Bound states of a waveguide link with two leads

· · · A B · ↑
· C · · D E F
· G H I J · ·
← K · L · · ·

The lettered columns are 1, 1, 1, 1, 2 and 2 wide, and the rows, from the top, 2, 2, 2 and 1 high. Each arrow continues its row or column to infinity. With hard walls, bound the eigenvalues λₙ of −∇² below the continuum.

Bounds are rounded outwards (lower ones down, upper ones up). Gaps and binding energies come from the printed numbers.

The leads are 1 and 2 wide, so the continuum's edge is π²/4 = 2.467401. Hersch's method gives each shared border its own number p, and adds p∫ψ² over that border to the energy on one side and −p∫ψ² on the other, which changes nothing in total. Each piece then separates into intervals with these Robin coefficients at their ends (∞ at walls), and λ₁ is at least the lowest piece's level. The table gives each interval's two coefficients and its ground state, with rounded constants and coordinates measured within the piece, and adds up the exact levels, each rounded down.

piece | x ends: ground state | y ends: ground state | level ≥
A | (∞, −1.1): sinh(0.553x) | (∞, ∞): sin(πy/2) | −0.307 + 2.467 = 2.160
B | (1.1, ∞): sin(2.06(1−x)) | (−1.4, ∞): sinh(1.39(2−y)) | 4.247 − 1.930 = 2.317
C | (∞, ∞): sin(πx) | (−2.7, ∞): sinh(2.70(2−y)) | 9.869 − 7.290 = 2.579
D | (∞, −0.5): sin(1.17x) | (0.8, 1.4): sin(0.876(2−y) + 0.56) | 1.358 + 0.767 = 2.125
E | (0.5, −0.5): exp(0.5x) | (∞, ∞): sin(πy/2) | −0.250 + 2.467 = 2.217
F | (0.5, ∞): sin(1.01(2−x)) | (∞, 0.57): sin(1.04y) | 1.028 + 1.074 = 2.102
G | (∞, −0.6): sin(1.05x) | (2, 2.7): sin(1.12(2−y) + 0.39) | 1.108 + 1.252 = 2.360
H | (0.6, −0.6): exp(0.6x) | (∞, ∞): sin(πy/2) | −0.360 + 2.467 = 2.107
I | (0.6, −0.1): cos(0.613x − 0.77) | (2.8, ∞): sin(1.35(2−y)) | 0.375 + 1.813 = 2.188
J | (0.1, ∞): sin(1.63(1−x)) | (∞, −0.8): sinh(0.713y) | 2.663 − 0.508 = 2.155
K | (2.78, ∞): sin(2.42(1−x)) | (∞, −2): sinh(1.92y) | 5.877 − 3.668 = 2.209
L | (∞, ∞): sin(πx) | (∞, −2.8): sinh(2.78y) | 9.869 − 7.720 = 2.149

The lead at K, with p = −2.78, has π² − 2.78² ≥ 2.141 and the lead at F, with p = −0.57, has π²/4 − 0.57² ≥ 2.142. So λ₁ ≥ 2.102.

Cutting off a lead 1.5 widths down with a Robin wall of coefficient κ leaves a tail that costs at least its threshold minus κ². So λₙ is at least the smaller of that and the cut region's n-th level, which finite elements bound by Lehmann–Goerisch. The same functions, with tails that decay at the rate κ, give upper bounds. Binding is the edge minus the upper bound.

n | widest lead's κ | lower | upper | binding/edge | gap/binding
1 | 0.4023 | 2.30538 | 2.30544 | 6.56% | 0.037%

Neumann cuts at the arrows' tails (Robin ones in narrower leads) leave level 2 at or above 2.797, so exactly one level lies below the edge. The maps give the trial probabilities in percent (uncertified).

n = 1, with 31% in the leads:
 ·  · <1 <1  ·  ·
<1  ·  ·  1 20 48
<1 <1 <1 <1  ·  ·
<1  · <1  ·  ·  ·